Lowest level of a hexomino with free, attractive and repulsive walls

A · ·
B C D
E · F

In the union of these 6 unit squares, a particle has the energy ∫|∇ψ|² + ∮αψ², so that ∂ψ/∂n + αψ = 0 on the boundary. Here α = 5 along the right of E and the right of DF; α = −2 along the top of A and the bottom of F; and α = 0 (free, or Neumann) on every other wall. Bound the lowest eigenvalue λ, in the continuum, and decide its sign. Also bound s = ∫ψ² over the walls with α = −2, for the normalized ground state.

Bounds are rounded outwards (lower ones down, upper ones up). Gaps and the bounds on s come from the printed numbers.

A constant ψ gives λ ≤ (5×3 − 2×2)/6 = 11/6. Along a straight run of squares, the energy per unit probability is at least the lowest level of an interval with the same length and end coefficients.

direction | runs | length | α at the ends | level ≥
along x | A | 1 | 0, 0 | 0
along x | BCD | 3 | 0, 5 | 0.2410
along x | E, F | 1 | 0, 5 | 1.7261
along y | ABE | 3 | −2, 0 | −4.0001
along y | C | 1 | 0, 0 | 0
along y | DF | 2 | −2, 0 | −4.0054

No square's two runs are cheaper than A's, so slicing gives λ ≥ −4.0001.

From above, try a piecewise bilinear ψ with these corner values:

16 16  ·  ·
 2  1  0  0
 0  0  0  0
 0  0  0  0

Summed over A to F, ∫|∇ψ|² = (1264 + 16 + 4 + 0 + 0 + 0)/6 = 214 and ∫ψ² = (3388 + 28 + 4 + 0 + 0 + 0)/36 = 95. The integral of ψ² is 256 where α = −2 and 0 where α = 5. So λ ≤ −298/95 ≤ −3.136.

Hersch's method gives each shared edge its own number p, and adds p∫ψ² over that edge to the energy on one side and −p∫ψ² on the other, which changes nothing in total. Each square then separates into intervals with these Robin coefficients at their ends (α at walls), and λ is at least the lowest square's level. The table gives each interval's two coefficients and its ground state, with rounded constants and coordinates measured within the square, and adds up the exact levels, each rounded down.

square | x ends: ground state | y ends: ground state | level ≥
A | (0, 0): 1 | (2.26, −2): sinh(2.00y + 1.4) | −3.9817
B | (0, 2): cos(1.08x) | (2.34, −2.26): sinh(2.26y + 2.0) | 1.1596 − 5.1037 = −3.9441
C | (−2, 2.28): sinh(2.00(1−x) + 1.4) | (0, 0): 1 | −3.9804
D | (−2.28, 5): sinh(2.26(1−x) + 0.49) | (1.97, 0): cos(1.07(1−y)) | −5.1140 + 1.1498 = −3.9642
E | (0, 5): cos(1.31x) | (0, −2.34): cosh(2.38y) | 1.7261 − 5.6664 = −3.9403
F | (0, 5): cos(1.31x) | (−2, −1.97): cosh(2.39(1−y) − 1.2) | 1.7261 − 5.6981 = −3.9720

Hence λ ≥ −3.9817, set by A. Subdividing tightens this. Each row below uses the optimal p on its grid for the lower bound, and Rayleigh–Ritz with piecewise biquadratic functions for the upper one. The best trial state's kinetic energy is 4.11. Graded parts grow as 1:3:5:… from both ends.

parts per side | numbers p | functions | lower | upper | gap/kinetic energy | time
1 | 5 | 39 | −3.9812 | −3.9043 | 1.9% | 7 ms
2 equal | 34 | 125 | −3.9766 | −3.9648 | 0.29% | 10 ms
4 graded | 164 | 441 | −3.9733 | −3.9704 | 0.071% | 20 ms
8 graded | 712 | 1649 | −3.97217 | −3.97161 | 0.014% | 70 ms
16 graded | 2960 | 6369 | −3.97186 | −3.97172 | 0.0034% | 0.3 s

The attraction pulls λ below zero, which the bilinear trial state is the first to prove.

If α = −2 is changed to β, the old ground state shows that the new level is at most −3.97172 + (β + 2)s.

β | lower | upper | hence
−3 | −8.9944 | −8.9941 | s ≤ 5.03
−2.2 | −4.8194 | −4.8191 | s ≤ 4.24
−1.8 | −3.2022 | −3.2019 | s ≥ 3.84
−1 | −0.88850 | −0.88798 | s ≥ 3.08

The best biquadratic trial state has s = 4.04, with 100.0% along the top of A and <0.1% along the bottom of F.